Raising a lower bound with many small moment matrices: one Si–H σ bond and one Si–Si σ bond of disilane with its Si1–Si2 bond stretched to 2.95 Å

Disilane (H₆Si₂, SMILES [SiH3][SiH3], with its heavy atoms numbered from the left), with its Si1–Si2 bond stretched from 2.31 to 2.95 Å. Bond lengths in Å: Si1–H5 1.47. We keep 4 electrons in 4 localized RHF/6-31G orbitals, and freeze the other 30. Filled in the mean field: 1 = σ(Si1–H5), 2 = σ(Si1–Si2). Empty: 3 = σ*(Si1–Si2), 4 = σ*(Si1–H5).

Let a_p and b_p remove an up and a down electron from orbital p, and E_pq = a_p†a_q + b_p†b_q. Then H = Σ h_pq E_pq + ½ Σ (pq|rs) (E_pq E_rs − δ_qr E_ps) is defined by these rounded integrals, with h_pq = h_qp and (pq|rs) = (qp|rs) = (rs|pq). Any others are set to zero. That can drop small repulsion integrals, apart from their mean field, which we add to h. With that and the rounding, this H is only a model of the active space. Energies are in millihartree.
h11 = −1597, h22 = −1262, h33 = −973, h44 = −953, h12 = −73, h13 = −20, h14 = 27, h23 = −128, h24 = −55, h34 = −60
(11|11) = 563, (11|22) = 241, (11|33) = 247, (11|44) = 494, (22|22) = 381, (22|33) = 337, (22|44) = 255, (33|33) = 325, (33|44) = 256, (44|44) = 475
(12|12) = 9, (13|13) = 14, (14|14) = 124, (23|23) = 88, (24|24) = 15, (34|34) = 15
(11|12) = 6, (11|13) = −13, (11|14) = −90, (11|23) = 69, (11|24) = 33, (11|34) = 19, (22|12) = 12, (22|13) = 21, (22|14) = 35, (22|34) = 8, (33|12) = 8, (33|13) = 14, (33|14) = 34, (33|34) = 4, (44|12) = 4, (44|13) = −11, (44|14) = −78, (44|23) = 71, (44|24) = 22, (44|34) = 11
(12|13) = 9, (12|14) = 12, (12|23) = 9, (12|24) = 8, (12|34) = 8, (13|14) = 13, (13|23) = −2, (13|24) = 7, (13|34) = 10, (14|23) = 15, (14|24) = −8, (14|34) = −8, (23|24) = 5, (24|34) = 13

E₀ is the lowest energy of this finite-basis H for 4 electrons with total spin 0. ⟨H⟩ is linear in the moments γ_pq = ⟨E_pq⟩ and Γ(pq|rs) = ⟨E_pq E_rs⟩ − δ_qr γ_ps, the spin-free one- and two-electron reduced density matrices (RDMs). As H is real, we can take the state to be real, with γ_pq = γ_qp and Γ(pq|rs) = Γ(rs|pq) = Γ(qp|sr). Minimizing ⟨H⟩ over all values of the moments that meet a chosen set of necessary conditions is a semidefinite program, and gives a lower bound (the variational 2-RDM method, or bootstrap).

Our operators are the excitations E_pq, the triplet excitations M_pq = √6 b_p†a_q, the singlet pairs S_pq = b_q a_p + b_p a_q, the triplet pairs T_pq = √6 a_q a_p, the hole pairs S† and T†, and c_p = √2 a_p and c†. The square roots only clear fractions. Averaging a state over all directions of its spin leaves γ and Γ unchanged, so we always do so, for trial states too. Then γ and Γ determine the averages of our operators' products. Normal ordering gives
⟨E_pq†E_rs⟩ = δ_pr γ_qs + Γ(qp|rs)
⟨M_pq†M_rs⟩ = 3δ_pr γ_qs − Γ(qp|rs) − 2Γ(qs|rp)
⟨S_pq†S_rs⟩ = Γ(pr|qs) + Γ(ps|qr)
For holes, add 2δ_pq w_rs + 2δ_rs w_pq − δ_ps w_rq − δ_rq w_ps to each Γ(pq|rs), where w = δ − γ.

The N-representability conditions that we impose are:
- Sum rules, two for the number of electrons and one for the total spin: Σ γ_pp = 4, Σ_r Γ(pq|rr) = 3γ_pq and Σ_r Γ(pr|rq) = 0.
- Box bounds: 0 ≤ γ_pp ≤ 2, 0 ≤ Γ(pp|qq) ≤ 4, and any other γ is within ±1 and Γ within ±2.
- ⟨A†A⟩ ≥ 0 for each single operator A above.
- The square O†O has ⟨O†O⟩ ≥ 0 for every real combination O of the operators in a chosen basis, so that their moment matrix ⟨A†B⟩ is positive semidefinite. It has a block for each type of operator, and the constant 1 counts as type E. Complete blocks give the P (S, T), Q (S†, T†) and G (E, M) conditions.

This H is small enough to diagonalize, so we do that first. To make a trial state, we take the main kets of the exact lowest state, and optimize and round their amplitudes. This trial state, which we don't normalize, gives an upper bound. In its kets, pq creates the singlet pair a_p†b_q† + a_q†b_p†, and pp creates a_p†b_p†.
ψ = 200|11 22⟩ − 33|11 33⟩ − 20|22 44⟩ − 3|12 33⟩ − 3|22 34⟩ + 3|33 44⟩ − 2|11 34⟩ − 2|11 44⟩ + 2|12 34⟩ − 2|12 44⟩ − 2|22 33⟩
Its energy is U ≈ −3856.153, and its correlation energy, counted from its first ket, is 28. The orbitals hold 1.98, 1.95, 0.05 and 0.02 electrons. By the gap we mean U minus the lower bound, and by a gain or loss a rise or fall of the lower bound. We also solve with complete blocks beforehand, and use that bound and E₀ to judge our progress and decide when to stop.

We start with these operators in the basis:
Complete blocks: S, T
The bound is then −3966.0.

Small matrices are cheaper than large ones, so instead of enlarging that basis we now choose small sets of operators of one type, and require each set's own moment matrix to be positive semidefinite. Sets may overlap. A step can start a new set, extend one, or merge two, and its cost is the number of new entries below the diagonal. At each step we look for moves that would rule out the current minimizer, and shortlist them by cheap estimates that use ψ. We try each candidate by solving again, and keep the one that gains most for its cost. Those that we show or work through are picked afterwards: the best of each sort of move, and a random sample of the others. Choices are made before rounding, and ties or very near ties are broken arbitrarily. Gains, losses and computed bounds follow from the rounded gaps, so a very small gain or loss shows as zero. Moments, matrix entries, weights and other diagnostics are each rounded from unrounded values, so they can disagree in the last digits, or show as zero when small. Numbers are computed in floating point unless they are called proved. Proved bounds are rounded outwards, and the windows between them come from the printed numbers, as do percentages. By the minimizer we mean the optimal moments, taken near their analytic centre if they aren't unique.

Steps 1 to 6, showing only what we keep:
step | gap | choice | cost | gain
1 | 109.8 | start {S11†, S14†} | 1 | 36.9
2 | 72.9 | start {M12, M21} | 1 | 10.9
3 | 62.0 | start {S22†, S23†} | 1 | 9.3
4 | 52.7 | add S12† to {S22†, S23†} | 2 | 13.7
5 | 39.0 | start {M12, M14} | 1 | 6.0
6 | 33.0 | start {M12, M13} | 1 | 3.5

The dual solution is a certificate: it writes ⟨H⟩ as the bound plus nonnegative terms, such as weighted squares. A term's slack is its value in ψ, so the slacks add up to the gap and show where the bound, or ψ, falls short. In a tight certificate, an operator's square can therefore have a large weight only if the operator nearly annihilates ψ. A certificate's split into squares isn't unique, so squares that we quote in different places can come from different splits.

Step 7. The gap is 29.54. We try 20 candidates, and show 7.
Slack in each block or other part of the certificate, leaving out any that rounds to zero: single operators 0.1, M 3.5, S 18.0, S† 2.6, T 5.3.
Terms with most slack, taking at most one from each block: the square of S44 + 0.58 S34 + 0.42 S24 + 0.34 S33 + … with weight 66 has 11; the square of T34 + 0.46 T24 − 0.41 T13 + 0.23 T23 + … with weight 24 has 3.1.
candidate | a violated O | ⟨O†O⟩ | in ψ | cost | gain
merge {M12, M21} and {M12, M13} | M21 − 0.9 M13 | −0.91 | 0.16 | 1 | 2.17
add M13 to {M12, M21} | M21 − 0.9 M13 | −0.91 | 0.16 | 2 | 2.17
add S44† to {S11†, S14†} | S11† − 0.8 S14† + 0.2 S44† | −0.16 | 0.043 | 2 | 4.94
add S11† to {S12†, S22†, S23†} | S23† + 0.9 S11† | −0.60 | 0.034 | 3 | 2.38
start {E13, E21} | E13 + 0.8 E21 | −0.21 | 0.037 | 1 | 1.63
start {M23, M32} | M23 − 0.2 M32 | −0.086 | 0.010 | 1 | 1.89
start {S22†, S33†} | S22† + 0.2 S33† | −0.14 | 0.006 | 1 | 3.35
We start {S22†, S33†}.

Step 8. The gap is 26.19. We try 23 candidates, and show 7.
candidate | a violated O | ⟨O†O⟩ | in ψ | cost | gain
merge {M12, M14} and {M12, M13} | M12 − 0.6 M13 − 0.5 M14 | −0.048 | 0.083 | 1 | 1.15
merge {S12†, S22†, S23†} and {S22†, S33†} | S22† − 0.9 S23† + 0.2 S33† | −0.10 | 0.007 | 2 | 2.09
add S44† to {S11†, S14†} | S11† − 0.9 S14† + 0.2 S44† | −0.13 | 0.043 | 2 | 3.22
start {M13, M21} | M13 − M21 | −0.47 | 0.16 | 1 | 0.77
start {S11†, S23†} | S23† + 0.8 S11† | −0.29 | 0.027 | 1 | 1.12
start {S12†, S14†} | S14† + 0.9 S12† | −0.10 | 0.003 | 1 | 1.66
start {S12†, S24†} | S24† + 0.9 S12† | −0.094 | 0.055 | 1 | 1.10
We start {S12†, S14†}.

Step 9. The gap is 24.53. We try 25 candidates, and show 8.
The off-diagonal moments that lower the minimizer's energy most, relative to ψ, are Γ(14|14) = −0.34 (−0.20 in ψ; coefficient 124 in ⟨H⟩, counting every term with this moment), Γ(14|23) = −0.37 (−0.02 in ψ; coefficient 30 in ⟨H⟩), Γ(14|22) = −0.15 (0.00 in ψ; coefficient 70 in ⟨H⟩) and Γ(11|23) = −0.06 (0.00 in ψ; coefficient 138 in ⟨H⟩).
The minimizer has Γ(14|22) = −0.15 (0.00 in ψ; coefficient 70 in ⟨H⟩) and Γ(12|41) = −0.06 (0.00 in ψ; coefficient 24 in ⟨H⟩). For A = S24†, B = S12† and C = S14†,
⟨A†A⟩ = 2 − γ22 − γ44 + Γ(22|44) + Γ(24|42) = 0.03
⟨A†B⟩ = −γ14 + Γ(12|24) + Γ(14|22) = −0.08, ⟨B†B⟩ = 2 − γ11 − γ22 + Γ(11|22) + Γ(12|21) = 0.07
⟨A†C⟩ = −γ12 + Γ(12|44) + Γ(14|42) = −0.05, ⟨B†C⟩ = −γ24 + Γ(11|24) + Γ(12|41) = −0.04, ⟨C†C⟩ = 2 − γ11 − γ44 + Γ(11|44) + Γ(14|41) = 0.02
So O = A + 0.8B + 0.8C has ⟨O†O⟩ = −0.17, against 0.048 in ψ.
candidate | a violated O | ⟨O†O⟩ | in ψ | cost | gain
merge {M12, M21} and {M12, M13} | M13 − M21 | −0.42 | 0.16 | 1 | 0.54
merge {S11†, S14†} and {S12†, S14†} | S14† + 0.8 S12† − 0.7 S11† | −0.085 | 0.027 | 1 | 1.40
add S14† to {S22†, S33†} | S14† + 0.8 S22† | −0.31 | 0.070 | 2 | 1.20
add S24† to {S12†, S14†} | S24† + 0.8 S12† + 0.8 S14† | −0.17 | 0.048 | 2 | 3.68
start {M12, M23, M32} | M12 − M23 + 0.2 M32 | −1.1 | 0.07 | 3 | 0.58
start {M13, M21} | M13 − M21 | −0.42 | 0.16 | 1 | 0.54
start {M21, M22} | M22 − 0.8 M21 | −0.12 | 0.083 | 1 | 0.51
start {S14†, S22†} | S14† + 0.8 S22† | −0.31 | 0.070 | 1 | 0.94
We add S24† to {S12†, S14†}.

Step 10. The gap is 20.85. We try 23 candidates, and show 5.
Terms with most slack: the square of S44 + 0.69 S34 + 0.53 S24 + 0.29 S33 + … with weight 77 has 7; the square of T34 + 0.65 T24 − 0.17 T23 − 0.14 T12 + … with weight 26 has 3.8; the square of M12 − 0.63 M13 with weight 39 has 2.5.
The minimizer has Γ(12|13) = −0.079 (0.00 in ψ; coefficient 18 in ⟨H⟩), γ11 = 1.94, γ33 = 0.085, Γ(11|22) = 3.80, Γ(11|33) = 0.10, Γ(12|21) = −1.88 and Γ(13|31) = −0.04. For O = M13 − 0.9 M21,
⟨O†O⟩ = [3γ33 − 2Γ(11|33) − Γ(13|31)] + 0.81[3γ11 − 2Γ(11|22) − Γ(12|21)] + 5.4Γ(12|13) = 0.10 + 0.08 − 0.43 = −0.25, against 0.13 in ψ.
candidate | a violated O | ⟨O†O⟩ | in ψ | cost | gain
merge {M12, M21} and {M12, M13} | M13 − 0.9 M21 | −0.25 | 0.13 | 1 | 0.28
add S23† to {S11†, S14†} | S23† + 0.8 S11† | −0.20 | 0.027 | 2 | 0.64
add S44† to {S11†, S14†} | S11† + 0.2 S44† | −0.029 | 0.042 | 2 | 1.81
start {E14, E23, E32} | E14 + 0.8 E23 + 0.4 E32 | −0.26 | 0.15 | 3 | 2.73
start {M11, M13, M21} | M21 − 0.9 M13 + 0.7 M11 | −0.46 | 0.15 | 3 | 0.86
We start {E14, E23, E32}.

Step 11. The gap is 18.12. We try 21 candidates, and show 5.
Slack by part: single operators 0.2, E 0.8, M 2.4, S 10.6, S† 1.9, T 2.2.
Off the diagonal, the energy is lowered most by Γ(14|14) = −0.32 (−0.20 in ψ; coefficient 124 in ⟨H⟩), Γ(14|22) = −0.11 (0.00 in ψ; coefficient 70 in ⟨H⟩), Γ(14|23) = −0.27 (−0.02 in ψ; coefficient 30 in ⟨H⟩) and γ24 = 0.031 (0.000 in ψ; coefficient −110 in ⟨H⟩).
candidate | a violated O | ⟨O†O⟩ | in ψ | cost | gain
merge {M12, M21} and {M12, M13} | M13 − M21 | −0.33 | 0.16 | 1 | 0.33
add S44† to {S11†, S14†} | S11† + 0.2 S44† | −0.048 | 0.042 | 2 | 2.70
start {M13, M21} | M13 − M21 | −0.33 | 0.16 | 1 | 0.33
start {M14, M41} | M14 − 0.16 M41 | −0.018 | 0.024 | 1 | 0.32
start {S11†, S44†} | S11† + 0.2 S44† | −0.048 | 0.042 | 1 | 0.71
We add S44† to {S11†, S14†}.

Step 12. The gap is 15.42. We try 23 candidates, and show 6.
Terms with most slack: the square of S44 + 0.75 S34 + 0.64 S24 + 0.48 S23 + … with weight 53 has 5.3; the square of M12 − 0.8 M13 with weight 25 has 1.6.
The minimizer has Γ(11|23) = −0.07 (0.00 in ψ; coefficient 138 in ⟨H⟩) and Γ(12|31) = −0.022 (0.000 in ψ; coefficient 18 in ⟨H⟩). For A = S13† and B = S12†,
⟨A†A⟩ = 2 − γ11 − γ33 + Γ(11|33) + Γ(13|31) = 0
⟨A†B⟩ = −γ23 + Γ(11|23) + Γ(12|31) = −0.062, ⟨B†B⟩ = 2 − γ11 − γ22 + Γ(11|22) + Γ(12|21) = 0.04
So O = A + 0.7B has ⟨O†O⟩ = −0.067, against 0.021 in ψ.
candidate | a violated O | ⟨O†O⟩ | in ψ | cost | gain
merge {S12†, S22†, S23†} and {S22†, S33†} | S22† − 0.9 S23† + 0.2 S33† | −0.084 | 0.0066 | 2 | 2.28
add S11† to {S12†, S22†, S23†} | S23† + 0.9 S11† | −0.33 | 0.034 | 3 | 1.44
add S13† to {S12†, S14†, S24†} | S13† + 0.7 S12† | −0.067 | 0.021 | 3 | 3.41
start {E12, E13} | E13 + 0.7 E12 | −0.049 | 0.013 | 1 | 1.29
start {M12, M23, M32} | M23 − 0.9 M12 − 0.2 M32 | −0.69 | 0.059 | 3 | 0.59
start {S12†, S13†} | S13† + 0.7 S12† | −0.067 | 0.021 | 1 | 2.84
We start {S12†, S13†}.

Step 13. The gap is 12.58. We try 18 candidates, and show 7.
Slack by part: single operators 0.1, E 1.2, M 0.2, S 7.7, S† 2.2, T 1.2.
Off the diagonal, the energy is lowered most by Γ(14|23) = −0.25 (−0.02 in ψ; coefficient 30 in ⟨H⟩), Γ(14|14) = −0.25 (−0.20 in ψ; coefficient 124 in ⟨H⟩), Γ(11|14) = 0.026 (0.000 in ψ; coefficient −180 in ⟨H⟩) and γ23 = 0.016 (0.000 in ψ; coefficient −256 in ⟨H⟩).
The minimizer has Γ(14|23) = −0.25 (−0.02 in ψ; coefficient 30 in ⟨H⟩), γ11 = 1.96, γ22 = 1.94, γ44 = 0.037, Γ(14|14) = −0.25, Γ(14|32) = 0.04, Γ(14|41) = −0.001 and Γ(23|32) = 0.00. For O = E14 + 0.1 E32 + 0.1 E41,
⟨O†O⟩ = [γ44 + Γ(14|41)] + 0.01[γ22 + Γ(23|32)] + 0.01[γ11 + Γ(14|41)] + 0.2Γ(14|23) + 0.2Γ(14|14) + 0.02Γ(14|32) = 0.036 + 0.019 + 0.020 − 0.050 − 0.050 + 0.001 = −0.024, against 0.016 in ψ.
candidate | a violated O | ⟨O†O⟩ | in ψ | cost | gain
merge {S12†, S22†, S23†} and {S12†, S13†} | S13† + 0.9 S22† | −0.56 | 0.11 | 2 | 1.23
add E41 to {E14, E23, E32} | E14 + E23 + 0.3 E32 + 0.2 E41 | −0.12 | 0.047 | 3 | 1.95
add M23 to {M12, M14} | M12 − 0.9 M23 | −0.80 | 0.19 | 2 | 0.85
add S13† to {S22†, S33†} | S13† + 0.9 S22† | −0.56 | 0.11 | 2 | 1.09
add S22† to {S12†, S13†} | S13† + 0.9 S22† | −0.56 | 0.11 | 2 | 1.18
start {E12, E23, E41} | E12 + E23 + 0.2 E41 | −0.32 | 0.15 | 3 | 0.92
start {S13†, S22†} | S13† + 0.9 S22† | −0.56 | 0.11 | 1 | 0.95
We start {S13†, S22†}.

Step 14. The gap is 11.63. We try 21 candidates, and show 6.
candidate | a violated O | ⟨O†O⟩ | in ψ | cost | gain
merge {S12†, S14†, S24†} and {S12†, S13†} | S13† + S14† + 0.7 S12† | −0.046 | 0.017 | 2 | 1.04
add E41 to {E14, E23, E32} | E14 + E23 + 0.3 E32 + 0.3 E41 | −0.13 | 0.10 | 3 | 1.92
add S11† to {S12†, S22†, S23†} | S23† + 0.8 S11† | −0.19 | 0.027 | 3 | 0.75
start {E12, E24} | E24 + 0.7 E12 | −0.058 | 0.012 | 1 | 0.40
start {M12, M22} | M22 − 0.8 M12 | −0.10 | 0.050 | 1 | 0.16
start {S11†, S23†} | S23† + 0.8 S11† | −0.19 | 0.027 | 1 | 0.68
We start {S11†, S23†}.

Step 15. The gap is 10.95. We try 22 candidates, and show 7.
Terms with most slack: the square of S34 + 0.9 S24 + 0.65 S44 − 0.43 S14 + … with weight 51 has 3.4; the square of S13† + 0.58 S12† with weight 65 has 1.4; the square of E23 + 0.87 E14 + 0.28 E32 with weight 27 has 1.1.
The minimizer has Γ(12|14) = −0.094 (0.00 in ψ; coefficient 24 in ⟨H⟩), γ11 = 1.96, γ44 = 0.04, Γ(11|22) = 3.84, Γ(11|44) = 0.01, Γ(12|21) = −1.90 and Γ(14|41) = 0.00. For O = M14 − M21,
⟨O†O⟩ = [3γ44 − 2Γ(11|44) − Γ(14|41)] + [3γ11 − 2Γ(11|22) − Γ(12|21)] + 6Γ(12|14) = 0.10 + 0.10 − 0.56 = −0.36, against 0.22 in ψ.
candidate | a violated O | ⟨O†O⟩ | in ψ | cost | gain
merge {S12†, S14†, S24†} and {S12†, S13†} | S14† + 0.9 S13† + 0.6 S12† | −0.035 | 0.014 | 2 | 0.85
add E41 to {E14, E23, E32} | E14 + E23 + 0.3 E32 + 0.3 E41 | −0.13 | 0.10 | 3 | 2.07
add M21 to {M12, M14} | M14 − M21 | −0.36 | 0.22 | 2 | 0.32
add S12† to {S22†, S33†} | S22† + 0.7 S12† + 0.2 S33† | −0.051 | 0.010 | 2 | 0.34
add S24† to {S11†, S23†} | S24† + 0.9 S11† | −0.26 | 0.087 | 2 | 0.71
start {E12, E24} | E24 + 0.7 E12 | −0.056 | 0.012 | 1 | 0.40
start {M33, M44} | M33 + M44 | −0.053 | 0 | 1 | 0.59
We add E41 to {E14, E23, E32}.

Step 16. The gap is 8.88. We try 22 candidates, and show 5.
Slack by part: single operators 0.1, E 0.3, M 0.2, S 5.2, S† 2.4, T 0.7.
candidate | a violated O | ⟨O†O⟩ | in ψ | cost | gain
merge {S22†, S33†} and {S11†, S14†, S44†} | S14† + 0.8 S22† + 0.7 S11† + 0.1 S44† | −0.18 | 0.081 | 6 | 1.27
merge {S12†, S14†, S24†} and {S12†, S13†} | S13† + S14† + 0.6 S12† | −0.040 | 0.017 | 2 | 0.81
merge {S12†, S13†} and {S13†, S22†} | S13† + 0.9 S12† + 0.6 S22† | −0.060 | 0.051 | 1 | 0.21
add S14† to {S13†, S22†} | S14† + 0.6 S22† | −0.084 | 0.040 | 2 | 0.98
start {E12, E24} | E24 + 0.7 E12 | −0.056 | 0.012 | 1 | 0.42
We add S14† to {S13†, S22†}.

Step 17. The gap is 7.90. We try 21 candidates, and show 6.
Off the diagonal, the energy is lowered most by Γ(14|14) = −0.24 (−0.20 in ψ; coefficient 124 in ⟨H⟩), Γ(11|14) = 0.027 (0.000 in ψ; coefficient −180 in ⟨H⟩) and γ24 = 0.031 (0.000 in ψ; coefficient −110 in ⟨H⟩).
candidate | a violated O | ⟨O†O⟩ | in ψ | cost | gain
merge {S12†, S22†, S23†} and {S22†, S33†} | S22† + 0.8 S12† + 0.2 S33† | −0.058 | 0.011 | 2 | 0.78
add M14 to {M12, M21} | M14 − 0.9 M21 | −0.29 | 0.19 | 2 | 0.24
add M21 to {M12, M14} | M14 − 0.9 M21 | −0.29 | 0.19 | 2 | 0.24
add S24† to {S11†, S23†} | S24† + 0.9 S11† | −0.24 | 0.087 | 2 | 0.63
start {M21, M22} | M22 − 0.5 M21 | −0.044 | 0.029 | 1 | 0.20
start {S11†, S24†} | S24† + 0.9 S11† | −0.24 | 0.087 | 1 | 0.28
We merge {S12†, S22†, S23†} and {S22†, S33†}.

Step 18. The gap is 7.12. We try 18 candidates, and show 7.
Terms with most slack: the square of S24 + 0.5 S34 + 0.39 S44 − 0.27 S14 + … with weight 74 has 3.3.
The minimizer has Γ(12|14) = −0.091 (0.00 in ψ; coefficient 24 in ⟨H⟩), γ11 = 1.97, γ44 = 0.03, Γ(11|22) = 3.83, Γ(11|44) = 0.00, Γ(12|21) = −1.90 and Γ(14|41) = 0.00. For O = M14 − 0.9 M21,
⟨O†O⟩ = [3γ44 − 2Γ(11|44) − Γ(14|41)] + 0.81[3γ11 − 2Γ(11|22) − Γ(12|21)] + 5.4Γ(12|14) = 0.09 + 0.12 − 0.49 = −0.28, against 0.19 in ψ.
candidate | a violated O | ⟨O†O⟩ | in ψ | cost | gain
merge {M12, M21} and {M12, M14} | M14 − 0.9 M21 | −0.28 | 0.19 | 1 | 0.42
add S24† to {S11†, S14†, S44†} | S11† + S24† | −0.27 | 0.095 | 3 | 0.83
add S23† to {S12†, S13†} | S23† + 0.9 S13† | −0.030 | 0.014 | 2 | 0.34
add S24† to {S11†, S23†} | S11† + S24† | −0.27 | 0.095 | 2 | 0.84
start {M14, M21} | M14 − 0.9 M21 | −0.28 | 0.19 | 1 | 0.36
start {M33, M44} | M33 + M44 | −0.041 | 0 | 1 | 0.30
start {S11†, S24†} | S11† + S24† | −0.27 | 0.095 | 1 | 0.52
We start {S11†, S24†}.

Step 19. The gap is 6.60. We try 20 candidates, and show 6.
Slack by part: single operators 0.1, E 0.2, M 0.2, S 3.7, S† 1.7, T 0.7.
The minimizer has Γ(12|21) = −1.900 (−1.923 in ψ; coefficient 9 in ⟨H⟩), γ11 = 1.968 (1.978 in ψ), γ22 = 1.936 (1.946 in ψ), Γ(11|11) = 1.964, Γ(11|22) = 3.835 and Γ(22|22) = 1.933. For O = M11 + M22,
⟨O†O⟩ = [3γ11 − 3Γ(11|11)] + [3γ22 − 3Γ(22|22)] − 2[Γ(11|22) + 2Γ(12|21)] = 0.012 + 0.009 − 0.070 = −0.049, against 0 in ψ.
candidate | a violated O | ⟨O†O⟩ | in ψ | cost | gain
merge {S11†, S23†} and {S12†, S22†, S23†, S33†} | S22† + 0.8 S11† + 0.2 S33† − 0.1 S12† | −0.086 | 0.038 | 3 | 0.20
merge {S11†, S23†} and {S11†, S24†} | S23† + 0.8 S24† + 0.7 S11† | −0.040 | 0.051 | 1 | 0.32
add S23† to {S12†, S14†, S24†} | S23† + 0.6 S14† + 0.5 S24† | −0.011 | 0.0091 | 3 | 0.61
start {M11, M22} | M11 + M22 | −0.049 | 0 | 1 | 0.54
start {M11, M33} | M33 − 0.8 M11 | −0.038 | 0.0050 | 1 | 0.35
start {M33, M44} | M33 + M44 | −0.051 | 0 | 1 | 0.54
We start {M11, M22}.

Steps 20 to 26, showing only what we keep:
step | gap | choice | cost | gain
20 | 6.06 | start {M34, M44} | 1 | 0.43
21 | 5.63 | merge {S11†, S14†, S44†} and {S11†, S24†} | 2 | 0.39
22 | 5.24 | start {S11†, S13†} | 1 | 0.17
23 | 5.07 | start {M14, M33} | 1 | 0.13
24 | 4.94 | merge {S11†, S14†, S24†, S44†} and {S11†, S13†} | 3 | 0.39
25 | 4.55 | add S23† to {S12†, S14†, S24†} | 3 | 0.20
26 | 4.35 | start {M14, M32, M41} | 3 | 0.16

We stop here to keep the program small. We end with 14 sets and 42 entries, for which the bound is −3860.34 and the gap is 4.19:
set | loss if removed
E14, E23, E32, E41 | 7.51
M12, M21 | 9.40
M12, M14 | 0.00
M12, M13 | 0.00
M11, M22 | 0.60
M34, M44 | 0.33
M14, M33 | 0.17
M14, M32, M41 | 0.16
S12†, S13† | 0.00
S11†, S23† | 1.38
S13†, S14†, S22† | 1.82
S12†, S22†, S23†, S33† | 13.34
S11†, S13†, S14†, S24†, S44† | 16.79
S12†, S14†, S23†, S24† | 1.52
Merging all the sets of each type would take 97 entries and leave a gap of 2.432.

Completing every block, which gives all of P, Q and G, would leave a gap of 0.660. Adding the T1 and T2 conditions as well, ⟨O†O + OO†⟩ ≥ 0 for every cubic O, would leave 0.117.

The sum-of-squares certificate for the conditions that we chose, rounded to rational numbers and verified in exact arithmetic, proves E₀ ≥ −3860.35. These are some of its main squares:
weight | operator | slack
143 | S44 − 0.35 S14 + 0.24 S34 + 0.12 S11 + … | 0.25
80 | S33 − 0.42 S23 + 0.17 S22 + 0.11 S34 + … | 0.28
69 | S11† − 0.82 S14† − 0.15 S13† + 0.1 S44† + … | 0.25
52 | E14 + 0.45 E23 + 0.12 E41 + 0.12 E32 | 0.19
40 | S22† − 0.84 S23† + 0.17 S33† + 0.07 S12† | 0.09
24 | M14 − 0.11 M41 − 0.04 M32 | 0.20
To see why S44 and S11 go together, note that S44|22 44⟩ = S11|11 22⟩. These kets have amplitudes −20 and 200 in ψ, so they cancel in S44 + 0.1 S11. Its square averages to 0.0012 in ψ, against 0.041 for S44 alone.
Note that S33|11 33⟩ = S22|11 22⟩. These kets have amplitudes −33 and 200 in ψ, so they cancel in S33 + 0.17 S22. Its square averages to 0.0023 in ψ, against 0.11 for S33 alone.
Note that S11†|22 44⟩ = S44†|11 22⟩. These kets have amplitudes −20 and 200 in ψ, so they cancel in S11† + 0.1 S44†. Its square averages to 0.0021 in ψ, against 0.041 for S11† alone.

With the trial state, we have proved −3860.35 ≤ E₀ ≤ −3856.15, a window of 4.20, or 15% of ψ's correlation energy. Our earlier diagonalization gave E₀ ≈ −3856.27, so the lower bound is off by 4.08 and the upper by 0.12.